Lower bounds from smaller clusters, for charges (+2, +2, −3, −1) of masses (5, 1.5, 1.5, 1) in a plane

Four point charges move in a continuous plane, with H = Σ pᵢ²/2mᵢ + Σᵢ<ⱼ qᵢqⱼ/rᵢⱼ and ħ = 1. Particles 1 to 4 have charges +2, +2, −3, −1 and masses 5, 1.5, 1.5, 1. E is the bottom of the spectrum, at zero total momentum. Labels such as 13 name groups of particles. Bound E by splitting H.

Bounds are rounded outwards (lower ones down, upper ones up). Gaps, and percentages of them, come from the printed numbers.

If H is split into pieces, E is at least the sum of their ground energies. An attraction −g/r with kinetic energy νk²/2, where the momentum k is conjugate to the separation, has the ground energy −2g²/ν. An isolated pair has ν = 1/mᵢ + 1/mⱼ:
attracting pairs | g | ν | energy alone
13 | 6 | 13/15 | −83.08
14 | 2 | 1.2 | −20/3
23 | 6 | 4/3 | −54
24 | 2 | 5/3 | −4.8

Drop the repulsions (12, 34) and divide each particle's kinetic energy equally among its attractions. Rounded down, the pairs get ν₁₃ = 13/30; ν₁₄ = 0.6; ν₂₃ = 2/3; ν₂₄ = 5/6, so E ≥ −2[36/(13/30) + 4/0.6 + 36/(2/3) + 4/(5/6)] ≥ −297.09. Better, particle 1 gives all to 13; 2 gives all to 23; 3 gives 0.85 to 13 and 0.15 to 23; 4 gives 0.5 to 14 and 0.5 to 24. Then ν₁₃ = ν₂₃ = 23/30; ν₁₄ = ν₂₄ = 0.5, and E ≥ −2[2 × 36/(23/30) + 2 × 4/0.5] ≥ −219.83.

At zero total momentum p₁ can be eliminated, and any combination Σcₙpₙ with cⱼ − cᵢ = 1 (and c₁ = 0) is conjugate to the separation of i and j. A semidefinite program picks
k₁₃ = 0.506p₂ + p₃ + 0.29p₄, ν₁₃ = 0.794
k₁₄ = 0.097p₂ + 0.047p₃ + p₄, ν₁₄ = 0.658
k₂₃ = −0.75p₂ + 0.25p₃ − 0.157p₄, ν₂₃ = 1.117
k₂₄ = −0.2p₂ − 0.031p₃ + 0.8p₄, ν₂₄ = 0.698
To three decimals, Σνk² is 0.866p₂² + 0.866p₃² + 1.199p₄² + 0.399p₂·p₃ + 0.4p₂·p₄ + 0.4p₃·p₄, and twice the kinetic energy is 0.867p₂² + 0.867p₃² + 1.2p₄² + 0.4p₂·p₃ + 0.4p₂·p₄ + 0.4p₃·p₄. Unrounded, the latter minus the former is positive semidefinite. So E ≥ −2[36/0.794 + 4/0.658 + 36/1.117 + 4/0.698] ≥ −178.76.

A triple can also keep part of a repulsion. Each takes a positive part of the kinetic form, which fixes its three ν (rounded here, with their shares of the isolated values; the rest of each is spent in triples that lack that pair). Its energy is at least inf (hφ)/φ for its Hamiltonian h and any φ > 0 (Barta). Here log φ is a polynomial of 255 terms in compactified distances, and Bernstein expansions verify the infimum. With optimized shares:
134: potential −0.9/r₁₃ − 2/r₁₄ + 1.77/r₃₄, with ν₁₃ = 0.1294 (15%), ν₁₄ = 0.6123 (51%), ν₃₄ = 0.4484 (27%). Its pair 14 alone would have −13.07, and the triple is above −13.319.
234: potential −0.72/r₂₃ − 2/r₂₄ + 1.23/r₃₄, with ν₂₃ = 0.2069 (16%), ν₂₄ = 1.0739 (64%), ν₃₄ = 0.4757 (29%). Its pair 24 alone would have −7.449, and the triple is above −7.593.
123: potential −5.1/r₁₃ − 5.28/r₂₃ + 4/r₁₂, with ν₁₃ = 0.7368 (85%), ν₂₃ = 1.1166 (84%), ν₁₂ = 0.5983 (69%). Its pair 13 alone would have −70.60, and the triple is above −81.634.
No attraction goes to 124. So E ≥ −13.319 − 7.593 − 81.634 ≥ −102.55.

From above, 200 correlated Gaussians give E ≤ −99.61, in ball arithmetic. Relative to that energy:
pieces | E ≥ | gap | seconds
pairs, equal shares | −297.09 | 198% | –
pairs, tuned shares | −219.83 | 121% | –
pairs, mixed momenta | −178.76 | 79% | 0.03
triples | −102.55 | 3.0% | 170
Thus −102.55 ≤ E ≤ −99.61, from the row for triples. Triples close 96% of the gap that pairs leave.

The rest is uncertified. The triples' own trial energies add up to −101.57, so up to about 33% of their gap comes from bounding them, and the rest from the splitting. With the repulsions dropped, the best triples would give about −173. In the Gaussian state the repulsion is 35.2 (12) and 9.81 (34), or 57% of the pairs' gap of 79.15. Each triple's mean in that state exceeds its bound. The last column is the loss, relative to |E|, of the best splitting without that triple and its copies.
triple | mean | excess, over all copies | loss without it
134 | −12.339 | 0.980 | 4.9%
234 | −6.532 | 1.061 | 4.1%
123 | −80.741 | 0.893 | 52%

The relaxations' optimal ⟨1/r⟩, beside the Gaussian state's:
pairs | coupling | pairs' optimum | triples' optimum | Gaussians
12 | +4 | dropped | 8.4 | 8.81
13 | −6 | 30.2 | 26 | 26.0
14 | −2 | 12.2 | 4.8 | 3.49
23 | −6 | 21.5 | 12 | 12.4
24 | −2 | 11.5 | 5.1 | 3.71
34 | +3 | dropped | 3.5 | 3.27